The spinless Salpeter equation for a particle of mass 1 in the exponential well

In the continuum in three dimensions (ħ = c = 1), H = √(p² + 1) + V(r), with V = −e^(−0.05r). Bound the lowest level E for ℓ = 0, 1 and 2. Gaps are relative to the binding energy below 1.

Bounds are rounded outwards (lower ones down, upper ones up). Gaps and other percentages come from the printed numbers.

Two local substitutes for the root give lower bounds. One is Herbst's inequality, which in the sector ℓ is |p| ≥ C/r with C = 2Γ(ℓ/2 + 1)²/Γ(ℓ/2 + ½)². It's applied after √(p² + 1) ≥ s|p| + √(1 − s²) for any s in [0, 1]. The other uses that the square root is operator monotone: for any φ(r), 1 + p² ≥ M = 1 + φ′ + (2ℓ + 2)φ/r − φ², so H ≥ V + √M if M ≥ 0. From above, the root lies below each tangent (1 + p² + μ²)/(2μ), which gives a Schrödinger operator, and Ritz's method can take it exactly in momentum space. All bounds are proved in interval arithmetic. Brackets show the gap to the best bound on the other side.

For ℓ = 0, where the binding energy is about 0.769 (uncertified):
- With C = 2/π and s = 0.3, V + 0.3C/r ≥ −0.8095, with its minimum at r ≈ 2.1, and the mass adds about 0.9539, so E ≥ 0.144 (11%).
- φ = 0.92r/(5 + r) gives M = 1 + 2.76/(5 + r) − 0.92r/(5 + r)² − 0.8464r²/(5 + r)² and E ≥ 0.2266 (0.52%), tightest at r ≈ 3.4.
- φ = 0.735r/(5 + r) + 0.238r/√(100 + r²) gives M = 1 + 2.205/(5 + r) + 0.714/√(100 + r²) − 0.735r/(5 + r)² − 0.540225r²/(5 + r)² − 0.34986r²/((5 + r)√(100 + r²)) − 0.056644r²/(100 + r²) − 0.238r²/(100 + r²)^(3/2) and E ≥ 0.22979 (0.10%), tightest at r ≈ 0 and 3.4.
- The best φ solves a Klein–Gordon problem: a validated node count shows 1 + p² ≥ max(0.23044 − V, 0)², so E ≥ 0.23044 (0.020%).
- The nonrelativistic tangent μ = 1 adds 1 to the level of p²/2 + V, at most −0.764920, so E ≤ 0.23508 (0.60%).
- The tangent μ = 1.074 adds about 1.002549 to the level of p²/2.148 + V, at most −0.770065, so E ≤ 0.23249 (0.27%).
- The radial function e^(−0.42r) has ⟨V⟩ = −592704/704969 ≈ −0.840752 and ⟨p²⟩ = 0.1764, so Jensen's inequality would put its kinetic term below 1.084620. Its momentum density, ∝ p²/(p² + 0.1764)⁴, gives about 1.079066, so E ≤ 0.23832 (1.0%).
- Polynomials of 4, 6 and 8 terms times e^(−0.8r) give E ≤ 0.2306306, 0.2305937 and 0.2305936 (2.7 s).
So 0.23044 ≤ E ≤ 0.2305936, a gap of 0.020%. The last Ritz step gained under 0.1% of that.

For ℓ = 1, where the binding energy is about 0.677 (uncertified):
- With C = π/2 and s = 0.39, V + 0.39C/r ≥ −0.6658, with its minimum at r ≈ 3.9, and the mass adds about 0.9208, so E ≥ 0.255 (10%).
- φ = 0.9r/(5 + r) gives M = 1 + 4.5/(5 + r) − 0.9r/(5 + r)² − 0.81r²/(5 + r)² and E ≥ 0.3177 (0.76%), tightest at r ≈ 5.0.
- φ = 0.62r/(5 + r) + 11.915r/(400 + r²) gives M = 1 + 3.1/(5 + r) − 0.62r/(5 + r)² − 0.3844r²/(5 + r)² + 59.575/(400 + r²) − 14.7746r²/((5 + r)(400 + r²)) − 165.797225r²/(400 + r²)² and E ≥ 0.32259 (0.038%), tightest at r ≈ 3.8 and 8.0.
- The best φ gives E ≥ 0.32272 (0.019%).
- The nonrelativistic tangent μ = 1 adds 1 to the level of p²/2 + V, at most −0.670289, so E ≤ 0.32972 (1.0%).
- The tangent μ = 1.1 adds about 1.0045455 to the level of p²/2.2 + V, at most −0.6796252, so E ≤ 0.32493 (0.33%).
- The radial function r e^(−0.48r) has ⟨V⟩ ≈ −0.775799 and ⟨p²⟩ = 0.2304, so Jensen's inequality would put its kinetic term below 1.109234. Its momentum density, ∝ p⁴/(p² + 0.2304)⁶, gives about 1.104614, so E ≤ 0.32882 (0.90%).
- Polynomials of 4, 6 and 8 terms times r e^(−r) give E ≤ 0.3229421, 0.3228500 and 0.3228498 (1.9 s).
So 0.32272 ≤ E ≤ 0.3228498, a gap of 0.019%. The last Ritz step gained 0.15% of that.

For ℓ = 2, where the binding energy is about 0.602 (uncertified):
- With C = 8/π and s = 0.43, V + 0.43C/r ≥ −0.5607, with its minimum at r ≈ 5.3, and the mass adds about 0.9028, so E ≥ 0.342 (9.4%).
- φ = 0.9r/(5 + r) gives M = 1 + 6.3/(5 + r) − 0.9r/(5 + r)² − 0.81r²/(5 + r)² and E ≥ 0.3931 (0.89%), tightest at r ≈ 6.6.
- φ = 0.545r/(5 + r) + 13.26r/(400 + r²) gives M = 1 + 3.815/(5 + r) − 0.545r/(5 + r)² − 0.297025r²/(5 + r)² + 92.82/(400 + r²) − 14.4534r²/((5 + r)(400 + r²)) − 202.3476r²/(400 + r²)² and E ≥ 0.39818 (0.043%), tightest at r ≈ 4.4 and 8.3.
- The best φ gives E ≥ 0.39833 (0.018%).
- The nonrelativistic tangent μ = 1 adds 1 to the level of p²/2 + V, at most −0.592543, so E ≤ 0.40746 (1.5%).
- The tangent μ = 1.12 adds about 1.006429 to the level of p²/2.24 + V, at most −0.605866, so E ≤ 0.40057 (0.37%).
- The radial function r² e^(−0.52r) has ⟨V⟩ ≈ −0.719860 and ⟨p²⟩ = 0.2704, so Jensen's inequality would put its kinetic term below 1.127121. Its momentum density, ∝ p⁶/(p² + 0.2704)⁸, gives about 1.123039, so E ≤ 0.40318 (0.81%).
- Polynomials of 4, 6 and 8 terms times r² e^(−r) give E ≤ 0.3985662, 0.3984384 and 0.3984382 (2.0 s).
So 0.39833 ≤ E ≤ 0.3984382, a gap of 0.018%. The last Ritz step gained 0.18% of that.

The step from ℓ = 0 to ℓ = 1 is therefore between 0.09212 and 0.09241.